The order of the low levels of FB¹²⁺ at R = 0.3 bohr

Two electrons move in the continuum around fixed nuclei: F and B are a distance R apart, where R = 0.3. In atomic units Ĥ = h₁ + h₂ + 1/r₁₂, with h = −∇²/2 − 9/r_F − 5/r_B. Energies omit the nuclear repulsion, 45/0.3 = 150. The point group is C∞v, of whose rotations about the z axis only multiples of 45° are used to sort the states. Levels are numbered 1¹Σ⁺, 2¹Σ⁺, … in each sector. How much of their order can be proved?

Bounds are rounded outwards (lower ones down, upper ones up). Gaps come from the printed numbers.

The states of h below −8.1 are counted by the eigenvalues above 1 of its Birman–Schwinger kernel. Expanding that in 1300 Sturmians, with a bound on the rest, shows that eigenvalue number 15 is at most 0.904, so there are only 14: 6×σ + 3×π + δ. Gaussian orbitals |i⟩ approximate those, and 4×σ + 2×π more allow for correlation. Bounds on their residuals prove h ≥ Σ eᵢ|i⟩⟨i| − 8.1(1 − P), where P projects on all 22. These are the main ones used below, with their radius about the centre of charge, their mean inverse distance from each kind of centre (which shows where they sit) and their e:

orbital | √⟨r²⟩ | ⟨1/r_F⟩ | ⟨1/r_B⟩ | e
1σ | 0.204 | 8.73 | 3.91 | −58.134
2σ | 0.338 | 3.90 | 5.64 | −30.813
1π | 0.458 | 2.82 | 2.52 | −21.096
3σ | 0.615 | 2.58 | 1.84 | −18.237
4σ | 0.87 | 1.61 | 1.92 | −12.171
5σ | 0.74 | 1.75 | 1.81 | −11.576
2π | 0.79 | 1.59 | 1.62 | −11.096
1δ | 0.84 | 1.45 | 1.41 | −10.425
3π | 1.1 | 1.35 | 1.26 | −9.869

Without repulsion a configuration has its bare energy, the sum of its e. A state with an electron outside P is only known to lie above −58.134 − 8.1 = −66.234, a ceiling on every bound from these orbitals. Bazley's projection restores part of the repulsion: by Cauchy–Schwarz, 1/r₁₂ is at least the operator that is (Q r₁₂ Q)⁻¹ on a set Q of configurations and 0 elsewhere, so that replacement lowers every level. Here Q holds all 484 products, and the true Ĥ in the same space gives upper bounds (11 s). Each gap is relative to the level's distance below the one-electron ion at −58.130.

level | leading configuration (uncertified) | its bare energy | lower | upper | gap
1¹Σ⁺ | (1σ)² over 99% | −58.134 − 58.134 = −116.268 | −111.362 | −110.879 | 0.92%
1³Σ⁺ | 1σ 2σ over 99% | −58.134 − 30.813 = −88.947 | −86.260 | −86.205 | 0.20%
2¹Σ⁺ | 1σ 2σ over 99% | −58.134 − 30.813 = −88.947 | −85.292 | −84.993 | 1.1%
1³Π | 1σ 1π over 99% | −58.134 − 21.096 = −79.230 | −76.869 | −76.795 | 0.40%
1¹Π | 1σ 1π 99% | −58.134 − 21.096 = −79.230 | −76.552 | −76.354 | 1.1%
2³Σ⁺ | 1σ 3σ over 99% | −58.134 − 18.237 = −76.371 | −74.440 | −74.402 | 0.23%
3¹Σ⁺ | 1σ 3σ 99% | −58.134 − 18.237 = −76.371 | −74.160 | −74.020 | 0.88%
3³Σ⁺ | 1σ 4σ 99% | −58.134 − 12.171 = −70.305 | −68.952 | −68.889 | 0.59%
4¹Σ⁺ | 1σ 4σ over 99% | −58.134 − 12.171 = −70.305 | −68.836 | −68.708 | 1.2%
4³Σ⁺ | 1σ 5σ 99% | −58.134 − 11.576 = −69.710 | −68.154 | −68.045 | 1.1%
5¹Σ⁺ | 1σ 5σ over 99% | −58.134 − 11.576 = −69.710 | −68.116 | −67.982 | 1.4%
2³Π | 1σ 2π over 99% | −58.134 − 11.096 = −69.230 | −67.776 | −67.679 | 1.0%
2¹Π | 1σ 2π over 99% | −58.134 − 11.096 = −69.230 | −67.752 | −67.641 | 1.2%
1³Δ | 1σ 1δ over 99% | −58.134 − 10.425 = −68.559 | −67.322 | −67.116 | 2.3%
1¹Δ | 1σ 1δ over 99% | −58.134 − 10.425 = −68.559 | −67.319 | −67.100 | 2.4%
3³Π | 1σ 3π over 99% | −58.134 − 9.869 = −68.003 | −66.804 | −66.739 | 0.76%
3¹Π | 1σ 3π 99% | −58.134 − 9.869 = −68.003 | −66.726 | −66.611 | 1.4%

The same calculation puts every other level at −66.234 or above, so exactly 5·1 + 4·2 + 4·3 + 4·6 = 49 states lie lower, counting each level's spin and spatial degeneracy. The proved order is 1¹Σ⁺ < 1³Σ⁺ < 2¹Σ⁺ < 1³Π < 1¹Π < 2³Σ⁺ < 3¹Σ⁺ < 3³Σ⁺ < 4¹Σ⁺ < {4³Σ⁺, 5¹Σ⁺} < {2³Π, 2¹Π} < {1³Δ, 1¹Δ} < 3³Π < 3¹Π, with overlapping enclosures in braces.

Separate Temple–Lehmann bounds with correlated Gaussians narrow 1¹Σ⁺ to [−110.8923990, −110.8923619], 1³Σ⁺ to [−86.208854, −86.208418] and 1³Π to [−76.80404, −76.80244].

Where one configuration makes up at least half of both a triplet and a singlet of the same symmetry, the best of these enclosures test Hund's rule. The means are those of the pure configuration in each spin:

configuration | levels | ⟨r₁₂⟩ | ⟨1/r₁₂⟩ | singlet − triplet | lower level
1σ 2σ | 1³Σ⁺, 2¹Σ⁺ | 0.419, 0.345 | 2.76, 4.04 | [0.916418, 1.215854] | triplet
1σ 1π | 1³Π, 1¹Π | 0.480, 0.440 | 2.47, 2.98 | [0.25044, 0.45004] | triplet
1σ 3σ | 2³Σ⁺, 3¹Σ⁺ | 0.588, 0.575 | 2.00, 2.42 | [0.242, 0.420] | triplet
1σ 4σ | 3³Σ⁺, 4¹Σ⁺ | 0.855, 0.851 | 1.42, 1.58 | [0.053, 0.244] | triplet
1σ 5σ | 4³Σ⁺, 5¹Σ⁺ | 0.723, 0.719 | 1.67, 1.76 | [−0.071, 0.172] | undecided
1σ 2π | 2³Π, 2¹Π | 0.763, 0.762 | 1.56, 1.61 | [−0.073, 0.135] | undecided
1σ 1δ | 1³Δ, 1¹Δ | 0.813, 0.812 | 1.44, 1.46 | [−0.203, 0.222] | undecided
1σ 3π | 3³Π, 3¹Π | 1.01, 0.999 | 1.26, 1.38 | [0.013, 0.193] | triplet